A lower bound worked in full for singlet o-benzyne (C₆H₄), (4e, 4o)

The model geometry, chosen for the singlet, is planar C2v, with these bond lengths in Å: C1–C2 1.27; C1–C6, C2–C3 1.36; C3–C4, C5–C6 1.41; C4–C5 1.39; C3–H1, C6–H4 1.08; C4–H2, C5–H3 1.08. Angles: C5–C4–C3 123°, H2–C4–C3 118°, H1–C3–C4 123°. H is the Coulomb Hamiltonian of 4 electrons in the 4 natural orbitals of a ¹A₁ CASSCF/cc-pVDZ solution, with 18 inner orbitals (10 a₁, 1 b₁, 7 b₂) kept full.

Orbitals (C2v labels; main atomic weights):
1 (b₁): π(C1–C2); C1/C2 2p 74%, C4/C5 2p 20%
2 (a₂): π(C–C); C3/C6 2p 69%, C4/C5 2p 16%
3 (b₁): π*(C–C); C3/C6 2p 68%, C1/C2 2p 16%
4 (a₂): π*(C1–C2); C1/C2 2p 74%, C4/C5 2p 22%

With E_pq = Σ_σ a†_pσ a_qσ, and leaving out the constant energy of the nuclei and inner orbitals, H = Σ h_pq E_pq + ½ Σ (pq|rs)(E_pq E_rs − δ_qr E_ps). The integrals below, rounded to whole millihartrees (mEh), define this finite model, whose lower bounds say nothing about the continuum. Those not related to them by permutation symmetry are zero.
h₁₁ = −1290, h₂₂ = −1215, h₃₃ = −957, h₄₄ = −946, h₁₃ = 62, h₂₄ = −61
(11|11) = 373, (22|22) = 326, (33|33) = 336, (44|44) = 387, (11|22) = 283, (11|33) = 297, (11|44) = 372, (22|33) = 325, (22|44) = 292, (33|44) = 301
(12|12) = 30, (13|13) = 51, (14|14) = 89, (23|23) = 86, (24|24) = 45, (34|34) = 25
(11|13) = −57, (11|24) = 52, (12|14) = 38, (12|23) = 26, (12|34) = −23, (13|22) = 10, (13|24) = −40, (13|33) = 3, (13|44) = −55, (14|23) = 16, (14|34) = −36, (22|24) = −4, (23|34) = −20, (24|33) = −1, (24|44) = 53

Enclose its lowest singlet energy E by a trial state and a certificate short enough to check.

Energy bounds are rounded outwards (lower ones down, upper ones up), and floors on eigenvalues and the certificate's constant are rounded down. Gaps come from the printed energies.

The determinant Φ with occupations |2200⟩ has E₀ = 2h₁₁ + 2h₂₂ + (11|11) + (22|22) + 4(11|22) − 2(12|12) = −3239. These orthogonal functions have its spin:
E₃₂²Φ/2, with coupling to Φ (23|23) = 86, lies −2h₂₂ + 2h₃₃ − (22|22) + (33|33) − 4(11|22) + 4(11|33) + 2(12|12) − 2(13|13) = 540 above it
E₃₁E₄₂Φ, with squared norm 4 and coupling to Φ 4(13|24) − 2(14|23) = −192
E₄₁²Φ/2, with coupling to Φ (14|14) = 89
E₃₁²Φ/2, with coupling to Φ (13|13) = 51
E₃₁²E₄₂²Φ/4, with coupling to Φ 0
On Φ and these, H − E₀ has the lower triangle [0; 86, 540; −192, 14, 2728; 89, 0, 14, 708; 51, 30, −114, 25, 685; 0, 89, −192, 86, 45, 1310]. The coefficients 1, −0.15, 0.07, −0.12, −0.05, 0.03 give E ≤ −3239 − 41.8789/1.0599 ≤ −3278.51. Full CI, which is numerically exact, gives E ≤ −3279.680, so the correlation energy E₀ − E is 40.680 mEh.

On 4 electrons, H is a sum over pairs of K = (h + h′)/3 + v, where h and h′ act on the pair's two electrons and v is their repulsion. A singlet has on average 3 singlet and 3 triplet pairs. Each costs at least K's lowest eigenvalue for its spin (the D condition). The normalized pair 11 has 2×(−1290)/3 + 373 = −487.0, and 12 has (−1290 − 1215)/3 + 283 ± 30. Here are K's blocks, as rounded lower triangles, each with a floor on its eigenvalues that was proved by exact elimination.
Singlet 11, 13, 22, 24, 33, 44: [−487.0; −51.4, −401.0; 30.0, 36.8, −484.0; 53.7, −7.0, −34.4, −383.3; 51.0, 33.5, 86.0, −28.3, −302.0; 89.0, −50.9, 45.0, 46.2, 25.0, −243.7] ≥ −561.3
Singlet 12, 14, 23, 34: [−522.0; 69.7, −284.3; 56.7, −63.0, −313.0; −24.0, −70.3, −41.3, −308.3] ≥ −562.4
Triplet 12, 14, 23, 34: [−582.0; −6.3, −462.3; −4.7, 17.0, −485.0; −56.0, 1.7, 1.3, −358.3] ≥ −595.7
Triplet 13, 24: [−503.0; −39.0, −473.3] ≥ −529.9
So E ≥ −3×562.4 − 3×595.7 = −3474.3, a gap of 478% of the correlation energy.

Holes give the Q condition. The full shell has the Fock elements F₁₁ = −1290 + 373 + 2×283 − 30 + 2×297 − 51 + 2×372 − 89 = 817, F₂₂ = −1215 + 326 + 2×283 − 30 + 2×325 − 86 + 2×292 − 45 = 750, F₃₃ = −957 + 336 + 2×297 − 51 + 2×325 − 86 + 2×301 − 25 = 1063, F₄₄ = −946 + 387 + 2×372 − 89 + 2×292 − 45 + 2×301 − 25 = 1212, F₁₃ = −72 and F₂₄ = 72, and the energy tr(h + F) = −566. Its 4 holes have −F for h and the same repulsion, and form 3 singlet and 3 triplet pairs.
Singlet 11, 13, 22, 24, 33, 44: [−171.7; −46.7, −278.7; 30.0, 36.8, −174.0; 53.7, −7.0, −39.6, −317.0; 51.0, 38.2, 86.0, −28.3, −372.7; 89.0, −50.9, 45.0, 41.0, 25.0, −421.0] ≥ −472.7
Singlet 12, 14, 23, 34: [−209.3; 66.0, −215.3; 60.0, −63.0, −193.3; −24.0, −67.0, −45.0, −432.3] ≥ −465.9
Triplet 12, 14, 23, 34: [−269.3; −10.0, −393.3; −8.0, 17.0, −365.3; −56.0, 5.0, 5.0, −482.3] ≥ −496.3
Triplet 13, 24: [−380.7; −39.0, −407.0] ≥ −435.1
So E ≥ −566 − 3×472.7 − 3×496.3 = −3473.0, a gap of 475%.

Subtracting squares first does better. Let γ_pq = ⟨E_pq⟩ and Γ_pq,rs = Σ_στ ⟨a†_pσ a†_qτ a_sτ a_rσ⟩ = Γ_qp,sr = Γ_rs,pq in a real state, so that ⟨H⟩ = Σ h_pq γ_pq + ½ Σ (pr|qs) Γ_pq,rs. ‖B‖² is ⟨B†B⟩ summed over any spin components, P†_pq = a†_p↑a†_q↓ + a†_q↑a†_p↓ (one term if p = q), and σ_pq = a†_p σ a_q with Pauli's matrices.
s₁ = ‖P†₁₁ + 0.78P†₂₂ + 0.18P†₄₄ + 0.17P†₃₃‖² = 1.6697 − γ₁₁ − 0.6084γ₂₂ − 0.0289γ₃₃ − 0.0324γ₄₄ + 0.5Γ₁₁,₁₁ + 0.3042Γ₂₂,₂₂ + 0.01445Γ₃₃,₃₃ + 0.0162Γ₄₄,₄₄ + 0.78Γ₁₁,₂₂ + 0.17Γ₁₁,₃₃ + 0.18Γ₁₁,₄₄ + 0.1326Γ₂₂,₃₃ + 0.1404Γ₂₂,₄₄ + 0.0306Γ₃₃,₄₄
s₂ = ‖P†₁₂ + 0.79P†₂₃ + 0.62P†₁₄ − 0.09P†₃₄‖² = 4.0332 − 1.3844γ₁₁ − 1.6241γ₂₂ − 0.6322γ₃₃ − 0.3925γ₄₄ − 1.4684γ₁₃ − 1.0978γ₂₄ + Γ₁₂,₁₂ + Γ₁₂,₂₁ + 0.3844Γ₁₄,₁₄ + 0.3844Γ₁₄,₄₁ + 0.6241Γ₂₃,₂₃ + 0.6241Γ₂₃,₃₂ + 0.0081Γ₃₄,₃₄ + 0.0081Γ₃₄,₄₃ + 1.24Γ₁₂,₁₄ + 1.58Γ₁₂,₂₃ + 1.58Γ₁₂,₃₂ − 0.18Γ₁₂,₃₄ + 1.24Γ₁₂,₄₁ − 0.18Γ₁₂,₄₃ + 0.9796Γ₁₄,₂₃ + 0.9796Γ₁₄,₃₂ − 0.1116Γ₁₄,₃₄ − 0.1116Γ₁₄,₄₃ − 0.1422Γ₂₃,₃₄ − 0.1422Γ₂₃,₄₃
s₃ = ‖P†₁₁ − 0.35P†₁₃ + 0.33P†₂₄ + 0.14P†₄₄‖² = 1.4824 − 1.1225γ₁₁ − 0.1089γ₂₂ − 0.1225γ₃₃ − 0.1285γ₄₄ + 0.7γ₁₃ − 0.0924γ₂₄ + 0.5Γ₁₁,₁₁ + 0.1225Γ₁₃,₁₃ + 0.1225Γ₁₃,₃₁ + 0.1089Γ₂₄,₂₄ + 0.1089Γ₂₄,₄₂ + 0.0098Γ₄₄,₄₄ − 0.7Γ₁₁,₁₃ + 0.66Γ₁₁,₂₄ + 0.14Γ₁₁,₄₄ − 0.231Γ₁₃,₂₄ − 0.231Γ₁₃,₄₂ − 0.098Γ₁₃,₄₄ + 0.0924Γ₂₄,₄₄
s₄ = ‖P†₂₂ + 0.51P†₁₃ − 0.33P†₂₄ + 0.13P†₃₃‖² = 1.7549 − 0.2601γ₁₁ − 1.1089γ₂₂ − 0.277γ₃₃ − 0.1089γ₄₄ − 0.1326γ₁₃ + 0.66γ₂₄ + 0.2601Γ₁₃,₁₃ + 0.2601Γ₁₃,₃₁ + 0.5Γ₂₂,₂₂ + 0.1089Γ₂₄,₂₄ + 0.1089Γ₂₄,₄₂ + 0.00845Γ₃₃,₃₃ + 1.02Γ₁₃,₂₂ − 0.3366Γ₁₃,₂₄ + 0.1326Γ₁₃,₃₃ − 0.3366Γ₁₃,₄₂ − 0.66Γ₂₂,₂₄ + 0.13Γ₂₂,₃₃ − 0.0858Γ₂₄,₃₃
s₅ = ‖E₁₄ + E₂₃ + 0.24E₃₂ + 0.22E₄₁‖² = 0.0484γ₁₁ + 0.0576γ₂₂ + γ₃₃ + γ₄₄ + 1.0484Γ₁₄,₄₁ + 1.0576Γ₂₃,₃₂ + 0.44Γ₁₁,₄₄ + 0.92Γ₁₂,₄₃ + 2.1056Γ₁₃,₄₂ + 0.48Γ₂₂,₃₃
s₆ = ‖E₁₃ − 0.62E₂₄ − 0.2E₄₂ + 0.16E₃₁‖² = 0.0256γ₁₁ + 0.04γ₂₂ + γ₃₃ + 0.3844γ₄₄ + 1.0256Γ₁₃,₃₁ + 0.4244Γ₂₄,₄₂ + 0.32Γ₁₁,₃₃ − 0.5984Γ₁₂,₃₄ − 1.304Γ₁₄,₃₂ + 0.248Γ₂₂,₄₄
s₇ = ‖σ₃₃ + 0.91σ₁₁‖² = 2.4843γ₁₁ + 3γ₃₃ − 2.4843Γ₁₁,₁₁ − 1.82Γ₁₃,₁₃ − 3.64Γ₁₃,₃₁ − 3Γ₃₃,₃₃
s₈ = ‖σ₃₄ + 0.95σ₂₁ + 0.73σ₁₂ + 0.72σ₄₃‖² = 2.7075γ₁₁ + 1.5987γ₂₂ + 1.5552γ₃₃ + 3γ₄₄ − 2.8708Γ₁₂,₁₂ − 1.4354Γ₁₂,₂₁ − 3.0368Γ₃₄,₃₄ − 1.5184Γ₃₄,₄₃ − 4.161Γ₁₁,₂₂ − 2.9512Γ₁₃,₂₄ − 5.9024Γ₁₃,₄₂ − 2.828Γ₁₄,₂₃ − 5.656Γ₁₄,₃₂ − 4.32Γ₃₃,₄₄
s₉ = ‖P†₂₃ − 0.57P†₁₄ − 0.43P†₁₂ + 0.04P†₃₄‖² = 3.0228 − 0.5098γ₁₁ − 1.1849γ₂₂ − 1.0016γ₃₃ − 0.3265γ₄₄ + 0.9056γ₁₃ − 0.5702γ₂₄ + 0.1849Γ₁₂,₁₂ + 0.1849Γ₁₂,₂₁ + 0.3249Γ₁₄,₁₄ + 0.3249Γ₁₄,₄₁ + Γ₂₃,₂₃ + Γ₂₃,₃₂ + 0.0016Γ₃₄,₃₄ + 0.0016Γ₃₄,₄₃ + 0.4902Γ₁₂,₁₄ − 0.86Γ₁₂,₂₃ − 0.86Γ₁₂,₃₂ − 0.0344Γ₁₂,₃₄ + 0.4902Γ₁₂,₄₁ − 0.0344Γ₁₂,₄₃ − 1.14Γ₁₄,₂₃ − 1.14Γ₁₄,₃₂ − 0.0456Γ₁₄,₃₄ − 0.0456Γ₁₄,₄₃ + 0.08Γ₂₃,₃₄ + 0.08Γ₂₃,₄₃
s₁₀ = ‖σ₂₃ − 0.91σ₁₄ − 0.21σ₃₂ + 0.19σ₄₁‖² = 0.1083γ₁₁ + 0.1323γ₂₂ + 3γ₃₃ + 2.4843γ₄₄ − 1.7284Γ₁₄,₁₄ − 0.8642Γ₁₄,₄₁ − 2.0882Γ₂₃,₂₃ − 1.0441Γ₂₃,₃₂ + 1.0374Γ₁₁,₄₄ − 1.5244Γ₁₂,₃₄ − 0.7622Γ₁₂,₄₃ + 3.7996Γ₁₃,₂₄ + 1.8998Γ₁₃,₄₂ + 1.26Γ₂₂,₃₃

In ⟨H⟩ − 77s₁ − 47s₂ − 106s₃ − 49s₄ − 63.5s₅ − 74s₆ − 14.8s₇ − 8s₈ − 27s₉ − 12.1s₁₀, these coefficients change:
constant: −1.6697×77 − 4.0332×47 − 1.4824×106 − 1.7549×49 − 3.0228×27 ≥ −642.87
γ₁₁: −1290 + 77 + 1.3844×47 + 1.1225×106 + 0.2601×49 − 0.0484×63.5 − 0.0256×74 − 2.4843×14.8 − 2.7075×8 + 0.5098×27 − 0.1083×12.1 ≈ −1067.14
γ₂₂: −1215 + 0.6084×77 + 1.6241×47 + 0.1089×106 + 1.1089×49 − 0.0576×63.5 − 0.04×74 − 1.5987×8 + 1.1849×27 − 0.1323×12.1 ≈ −1014.96
γ₃₃: −957 + 0.0289×77 + 0.6322×47 + 0.1225×106 + 0.277×49 − 63.5 − 74 − 3×14.8 − 1.5552×8 + 1.0016×27 − 3×12.1 ≈ −1102.1
γ₄₄: −946 + 0.0324×77 + 0.3925×47 + 0.1285×106 + 0.1089×49 − 63.5 − 0.3844×74 − 3×8 + 0.3265×27 − 2.4843×12.1 ≈ −1043.29
γ₁₃: 124 + 1.4684×47 − 0.7×106 + 0.1326×49 − 0.9056×27 ≈ 100.86
γ₂₄: −122 + 1.0978×47 + 0.0924×106 − 0.66×49 + 0.5702×27 ≈ −77.55
Γ₁₁,₁₁: 186.5 − 0.5×77 − 0.5×106 + 2.4843×14.8 ≈ 131.77
Γ₁₂,₁₂: 283 − 47 + 2.8708×8 − 0.1849×27 ≈ 253.97
Γ₁₂,₂₁: 30 − 47 + 1.4354×8 − 0.1849×27 ≈ −10.51
Γ₁₃,₁₃: 297 − 0.1225×106 − 0.2601×49 + 1.82×14.8 ≈ 298.21
Γ₁₃,₃₁: 51 − 0.1225×106 − 0.2601×49 − 1.0256×74 + 3.64×14.8 ≈ 3.25
Γ₁₄,₁₄: 372 − 0.3844×47 − 0.3249×27 + 1.7284×12.1 ≈ 366.07
Γ₁₄,₄₁: 89 − 0.3844×47 − 1.0484×63.5 − 0.3249×27 + 0.8642×12.1 ≈ 6.04
Γ₂₂,₂₂: 163 − 0.3042×77 − 0.5×49 ≈ 115.08
Γ₂₃,₂₃: 325 − 0.6241×47 − 27 + 2.0882×12.1 ≈ 293.93
Γ₂₃,₃₂: 86 − 0.6241×47 − 1.0576×63.5 − 27 + 1.0441×12.1 ≈ −24.86
Γ₂₄,₂₄: 292 − 0.1089×106 − 0.1089×49 ≈ 275.12
Γ₂₄,₄₂: 45 − 0.1089×106 − 0.1089×49 − 0.4244×74 ≈ −3.29
Γ₃₃,₃₃: 168 − 0.01445×77 − 0.00845×49 + 3×14.8 ≈ 210.87
Γ₃₄,₃₄: 301 − 0.0081×47 + 3.0368×8 − 0.0016×27 ≈ 324.87
Γ₃₄,₄₃: 25 − 0.0081×47 + 1.5184×8 − 0.0016×27 ≈ 36.72
Γ₄₄,₄₄: 193.5 − 0.0162×77 − 0.0098×106 ≈ 191.21
Γ₁₁,₁₃: −114 + 0.7×106 = −39.8
Γ₁₁,₂₂: 30 − 0.78×77 + 4.161×8 ≈ 3.23
Γ₁₁,₂₄: 76 − 0.66×106 = 6.04
Γ₁₁,₃₃: 51 − 0.17×77 − 0.32×74 = 14.23
Γ₁₁,₄₄: 89 − 0.18×77 − 0.14×106 − 0.44×63.5 − 1.0374×12.1 ≈ 19.81
Γ₁₂,₁₄: 104 − 1.24×47 − 0.4902×27 ≈ 32.48
Γ₁₂,₂₃: 52 − 1.58×47 + 0.86×27 = 0.96
Γ₁₂,₃₂: 20 − 1.58×47 + 0.86×27 = −31.04
Γ₁₂,₃₄: −80 + 0.18×47 + 0.5984×74 + 0.0344×27 + 1.5244×12.1 ≈ −7.88
Γ₁₂,₄₁: 76 − 1.24×47 − 0.4902×27 ≈ 4.48
Γ₁₂,₄₃: 32 + 0.18×47 − 0.92×63.5 + 0.0344×27 + 0.7622×12.1 ≈ −7.81
Γ₁₃,₂₂: 52 − 1.02×49 = 2.02
Γ₁₃,₂₄: −46 + 0.231×106 + 0.3366×49 + 2.9512×8 − 3.7996×12.1 ≈ −27.39
Γ₁₃,₃₃: 6 − 0.1326×49 ≈ −0.5
Γ₁₃,₄₂: 32 + 0.231×106 + 0.3366×49 − 2.1056×63.5 + 5.9024×8 − 1.8998×12.1 ≈ −36.49
Γ₁₃,₄₄: −72 + 0.098×106 ≈ −61.61
Γ₁₄,₂₃: −46 − 0.9796×47 + 2.828×8 + 1.14×27 ≈ −38.64
Γ₁₄,₃₂: −80 − 0.9796×47 + 1.304×74 + 5.656×8 + 1.14×27 ≈ 46.48
Γ₁₄,₃₄: −110 + 0.1116×47 + 0.0456×27 ≈ −103.52
Γ₁₄,₄₃: −72 + 0.1116×47 + 0.0456×27 ≈ −65.52
Γ₂₂,₂₄: −8 + 0.66×49 = 24.34
Γ₂₂,₃₃: 86 − 0.1326×77 − 0.13×49 − 0.48×63.5 − 1.26×12.1 ≈ 23.69
Γ₂₂,₄₄: 45 − 0.1404×77 − 0.248×74 ≈ 15.84
Γ₂₃,₃₄: −40 + 0.1422×47 − 0.08×27 ≈ −35.48
Γ₂₃,₄₃: −2 + 0.1422×47 − 0.08×27 ≈ 2.52
Γ₂₄,₃₃: −40 + 0.0858×49 ≈ −35.8
Γ₂₄,₄₄: 106 − 0.0924×106 ≈ 96.21
Γ₃₃,₄₄: 25 − 0.0306×77 + 4.32×8 ≈ 57.2
Sharing each, unrounded, among its equal moments gives new integrals, and a new K.
Singlet 11, 13, 22, 24, 33, 44: [−447.89; −4.37, −421.63; 3.23, 1.43, −446.48; 4.27, −31.94, −1.07, −414.25; 14.23, 23.42, 23.69, −25.31, −312.99; 19.81, −43.57, 15.84, 49.75, 57.20, −313.10] ≥ −451.35
Singlet 12, 14, 23, 34: [−450.57; 5.56, −331.36; 1.77, 3.92, −436.61; −7.85, −67.71, −29.40, −353.54] ≥ −451.35
Triplet 12, 14, 23, 34: [−429.55; 1.07, −343.45; −0.81, −42.56, −386.89; −0.04, −2.19, −6.07, −426.98] ≥ −429.62
Triplet 13, 24: [−428.12; 4.55, −407.68] ≥ −429.10
So E ≥ −642.87 − 3×451.35 − 3×429.62 = −3285.78, a gap of 15%, and with the short trial state −3285.78 ≤ E ≤ −3278.51.

What each square buys, with the weights optimized afresh each time:
square | E ≥ with those up to it | E ≥ with all but it
s₁ | −3449.3 | −3340.9
s₂ | −3432.3 | −3360.6
s₃ | −3396.6 | −3349.3
s₄ | −3371.0 | −3313.3
s₅ | −3336.8 | −3339.5
s₆ | −3322.9 | −3323.2
s₇ | −3309.4 | −3322.9
s₈ | −3300.7 | −3308.3
s₉ | −3294.4 | −3297.4
s₁₀ | −3285.0 | −3294.4

A semidefinite program over all squares of aa, a†a† and a†a (DQG) certifies −3280.886 (a gap of 3.0%, in 0.02 s). Adding T1 and T2′, the sums of two squares of cubic operators whose three-electron terms cancel, gives −3279.690 (a gap of 0.025%, in 0.07 s).